The dipole moment μ_z of proline from density matrices under an energy cap

Proline, C₅H₉NO₂, has the SMILES OC(=O)C1CCCN1, whose order numbers its heavy atoms. The conformer taken has these (x, y, z) in Å: O1 (0.34, 1.18, −2.21), C2 (0, −0.09, −1.84), O3 (0.27, −1.05, −2.52), C4 (−0.78, −0.13, −0.52), C5 (−0.26, −1.28, 0.40), C6 (0.30, −0.55, 1.65), C7 (0.46, 0.90, 1.18), N8 (−0.71, 1.07, 0.31), H on O1 (0.79, 1.09, −3.07), H on C4 (−1.82, −0.31, −0.83), H on C5 (0.50, −1.86, −0.12), H on C5 (−1.07, −1.97, 0.66), H on C6 (−0.43, −0.59, 2.47), H on C6 (1.24, −0.99, 2.01), H on C7 (1.42, 1.03, 0.66), H on C7 (0.43, 1.63, 2.01), H on N8 (−0.65, 1.92, −0.25). Ĥ is the Coulomb Hamiltonian of 8 electrons (54 more are frozen) in 8 orbitals: 28a² 29a² 30a² 31a² of Hartree–Fock (RHF) in 6-31G, and the lowest 4 of the 18 virtual combinations closest to the STO-3G space. Its rounded integrals define a finite-basis problem, not the continuum one. Energies are in mEh, with totals counted from E(RHF) = −398.572 Eh. The Fock levels are 28a −482 (27% on H), 29a −478 (24% on O3), 30a −461 (30% on O3), 31a −372 (67% on N8), 32a 220 (60% on C2), 33a 453 (25% on H), 34a 496 (32% on C4) and 35a 521 (21% on C5). Percentages are uncertified weights of orbitals on atoms (all H together) and, below, of vectors in excitations i → a of the RHF determinant (only the largest are listed).

ψ is the lowest of 1764 ¹A states (in C₁), and A is the dipole moment μ_z, Σqz over all charges q, about the centre of nuclear charge (in D). Operators are projected on these states. Enclose ⟨A⟩ in ψ by semidefinite programs over the 1108 elements of the one- and two-electron density matrices, given the electron number N, the spin S and an upper bound U on the energy. Bounds are rounded outwards. Widths are taken from the printed bounds; other table entries, intermediate steps and diagnostics use unrounded values.

The one-electron matrix of A has the rounded eigenvalues −7.55, −5.17, −4, −2.47, 0.67, 4.67, 6.46, 8.08, and the frozen electrons add 11.63. Filling the unrounded ones from either end with 4 pairs gives A₋ = −26.8 ≤ A ≤ A₊ = 51.4. Shell by shell, RHF gives 11.628 (frozen electrons) − 2×3.278 (28a) + 2×0.035 (29a) + 2×0.234 (30a) − 2×2.585 (31a) ≈ 0.44. Every state has ⟨O†O⟩ ≥ 0 for O ~ aa (D), a†a† (Q) and a†a (G), and ⟨O†O + OO†⟩ ≥ 0 for aaa (T1). For O ~ a†a that keep its spin and spatial symmetry, the eigenstate ψ also obeys 28 Brillouin equations ⟨[Ĥ, O]⟩ = 0 (B) and, being the lowest, stability, ⟨[O†, [Ĥ, O]]⟩ ≥ 0 (St). So ⟨A⟩ lies between the extremes of A over all density matrices that pass these tests and have ⟨Ĥ⟩ ≤ U; no gap is needed. With U = −5.22, from full CI, verified dual solutions give these intervals, whose widths are in units of 0.0260, the distance from RHF's 0.4400 to the uncertified true 0.4660:
conditions | largest block | seconds | energy ≥ | ⟨A⟩ | width
D and occupations ≤ 2 | 36 | 1.6 | −1508 | [−14.4, 33.1] | 1800
DQ | 36 | 2.2 | −14.4 | [−0.5, 1.5] | 77
DQG | 64 | 4.9 | −6.13 | [0.18, 0.77] | 23
DQG + B | 64 | 5.4 | −6.13 | [0.433, 0.528] | 3.7
DQG + T1 | 168 | 15 | −5.50 | [0.31, 0.63] | 12
DQG + T1 + B | 168 | 13 | −5.50 | [0.448, 0.493] | 1.7

B removes 84% of the DQG width. It cannot raise the energy bound, since the relaxed set is closed under orbital rotations. T1 takes the distance from that bound to U from 0.91 to 0.28, for which a square-root law predicts a width of 0.59×√(0.28/0.91) ≈ 0.33; it is 0.32. Keeping occupations between 0 and 2, DQG + B gives [0.41, 0.58] without D, [0.42, 0.58] without Q and [0.30, 0.87] without G.

On states of this N and S, with the squares O†O sorted by O's spin, the DQG certificates read, with rounded multipliers, A − 0.18 ⪰ 0.157(U − Ĥ) + squares, whose mean in ψ includes 52% from singlet G, 26% from triplet G and 10% from singlet D; and 0.77 − A ⪰ 0.162(U − Ĥ) + squares, whose mean in ψ includes 54% from singlet G, 24% from triplet G and 9.8% from singlet D. DQG's extreme one-electron density matrices (uncertified) differ most in:
element | of A | at the minimum | in ψ | at the maximum
29a–32a | 1.16 | −0.026 | 0.0002 | 0.029
31a–34a | 1.03 | −0.019 | 0.001 | 0.022
30a–32a | 0.6 | −0.021 | −0.003 | 0.015
31a–35a | 0.9 | −0.019 | −0.001 | 0.016
The minimum has |⟨[Ĥ, O]⟩| = 28 for the rotation of 29a into 32a, and a violated doublet T1 condition, led by a(29a) a(29a) a(32a). The maximum has |⟨[Ĥ, O]⟩| = 31 for the rotation of 29a into 32a, and a violated doublet T1 condition, led by a(29a) a(29a) a(35a).

Looser caps give these intervals, beside the extremes over genuine states under the same cap:
cap U | all ¹A states (uncertified) | DQG | DQG + B | DQG + B + St
none | – | [−26.8, 51.4] | [−22.8, 45.5] | [−8.6, 25.4]
0 (RHF) | [−0.2, 1.2] | [−0.3, 1.3] | [0.35, 0.69] | [0.35, 0.69]
−5.1 (CISD) | [0.36, 0.57] | [0.16, 0.79] | [0.43, 0.54] | [0.43, 0.54]
−5.22 (full CI) | [0.453, 0.479] | [0.18, 0.77] | [0.433, 0.528] | [0.433, 0.528]

Under the RHF and CISD caps, DQG + B gives a narrower interval than perfect knowledge of which density matrices belong to states would. With no cap, B and St leave 43% of DQG's interval, and B alone 87%. The RHF value, 0.44001, is first excluded by DQG + T1 + B, and that proves that correlation in this space raises ⟨A⟩ by 0.007 to 0.053 D. ⟨A⟩ is positive, as DQG is the first to prove.